Rydberg blockade on a king's graph with vacancies (49 atoms), at detuning Δ = 0.5

49 atoms sit on a square grid of spacing 1 (dots are empty):
  1  .  2  3  4  5  .  6
  7  8  .  9 10 11 12  .
  . 13 14 15  . 16  . 17
 18  . 19 20 21 22 23 24
 25 26 27 28  . 29  . 30
 31 32 33  .  .  . 34 35
 36 37 38 39  . 40 41 42
 43 44 45 46 47 48 49  .
A radius of 1.6 blockades 120 pairs. No such pair may be doubly excited. In units of half the Rabi frequency, H = −Σ σˣᵢ − Δk on the allowed configurations, where k counts excited atoms and Δ = 0.5. Bound the lowest energy E₀.

Bounds, including those on Hψ/ψ, ⟨k⟩ and the cliques' levels, are rounded outwards (lower ones down, upper ones up). Widths come from the printed bounds.

Keeping the blockade only inside the cliques {1,7,8}, {2,3,9}, {4,5,10,11}, {6,12}, {13,18}, {14,15,19,20}, {16,21,22}, {17,23,24}, {25,26,31,32}, {27,28,33}, {29}, {30,34,35}, {36,37,43,44}, {38,39,45,46}, {40,47,48}, {41,42,49} enlarges the space, which can only lower the energy. Each clique is then a superatom whose drive grows as √size, with lowest level −(0.5 + √(0.25 + 4×4))/2 > −2.266, −(0.5 + √(0.25 + 4×3))/2 = −2, −(0.5 + √(0.25 + 4×2))/2 > −1.687 and −(0.5 + √(0.25 + 4×1))/2 > −1.281, so E₀ ≥ −5×2.266 − 8×2 − 2×1.687 − 1.281 = −31.985. Keeping it inside the larger parts {1…24} and {25…49}, with 15,436 and 14,173 states, certified diagonalization gives E₀ ≥ −14.144 − 13.961 = −28.105.

Off-diagonal elements are ≤ 0, so E₀ ≥ min Hψ/ψ for any ψ > 0 (Barta). The N(k) configurations with k excitations leave at most F(k) atoms free to be excited. Take ψ = 0.67ᵏ. Then Hψ/ψ (last column) is lowest for an excited set that leaves the most free:
k | N | F | −k/0.67 − 0.5k − 0.67F ≥
0 | 1 | 49 | −32.83
1 | 49 | 47 | −33.49
2 | 1056 | 44 | −33.47
3 | 13,227 | 41 | −33.45
4 | 107,256 | 38 | −33.44
5 | 593,946 | 35 | −33.42
6 | 2,310,713 | 33 | −34.07
7 | 6,405,268 | 30 | −34.05
8 | 12,710,177 | 27 | −34.04
9 | 18,011,821 | 24 | −34.02
10 | 18,075,839 | 21 | −34
11 | 12,658,463 | 18 | −33.98
12 | 6,044,398 | 15 | −33.97
13 | 1,897,779 | 12 | −33.95
14 | 369,944 | 8 | −33.26
15 | 40,516 | 4 | −32.57
16 | 1920 | 0 | −31.89
So this ψ gives E₀ ≥ −34.07. From above, ψ = 0.6ᵏ weights the rows by N×0.36ᵏ ≈ 1, 17.6, 137, 617, 1801, 3591, 5030, 5019, 3586, 1829, 661, 167, 28.6, 3.24, 0.227, 0.00896, 0.000153. The unrounded weights give ⟨k⟩ ≥ 6.518, so E₀ ≤ −(0.5 + 2/0.6)⟨k⟩ ≤ −24.98.

Now let ψ be any function of k. Barta gives E₀ ≥ −33.97 if every ratio r(k) = ψ(k+1)/ψ(k) has F(k)r(k) ≤ 33.97 − 0.5k − k/r(k−1). Rounding each down:
  r(0) = 33.97/49 → 0.6932
  r(1) = (33.97 − 0.5 − 1/0.6932)/47 → 0.6814
  r(2) = (33.97 − 1 − 2/0.6814)/44 → 0.6826
  r(3) = (33.97 − 1.5 − 3/0.6826)/41 → 0.6847
  then 0.6875, 0.6913, 0.6754, 0.6701, 0.6678, 0.6663, 0.6648, 0.6624, 0.6569, 0.64, 0.6368, 0.7286
and finally 33.97 − 8 − 16/0.7286 ≈ 4.0 ≥ 0. This is a tridiagonal eigenproblem with squared off-diagonals (k+1)F(k) = 49, 94, 132, 164, 190, 210, 231, 240, 243, 240, 231, 216, 195, 168, 120, 64. Rayleigh's upper bound replaces F(k) by its mean (k+1)N(k+1)/N(k), giving 49, 86.2, 113, 130, 138, 140, 136, 127, 115, 100, 84.7, 68.8, 53.1, 38.2, 24.6, 12.1.

Barta's and Rayleigh's bounds, each optimized separately, with parameters counted after symmetry and widths relative to the 17.03 that driving provably gains below −8:
  ψ(k), from the two tridiagonal eigenvalues (16 parameters): [−33.97, −25.03], 52%
The larger parts do better from below, and narrow that to [−28.105, −25.03], 18%.

Elsewhere ψ(k) gives [−10.75, −9.60] at Δ = −4, [−29.41, −21.96] at Δ = 0, [−50.61, −38.71] at Δ = 2 and [−323.17, −320.60] at Δ = 20. For large Δ the ends approach −16Δ − 64/Δ and −16Δ − 12.1/Δ.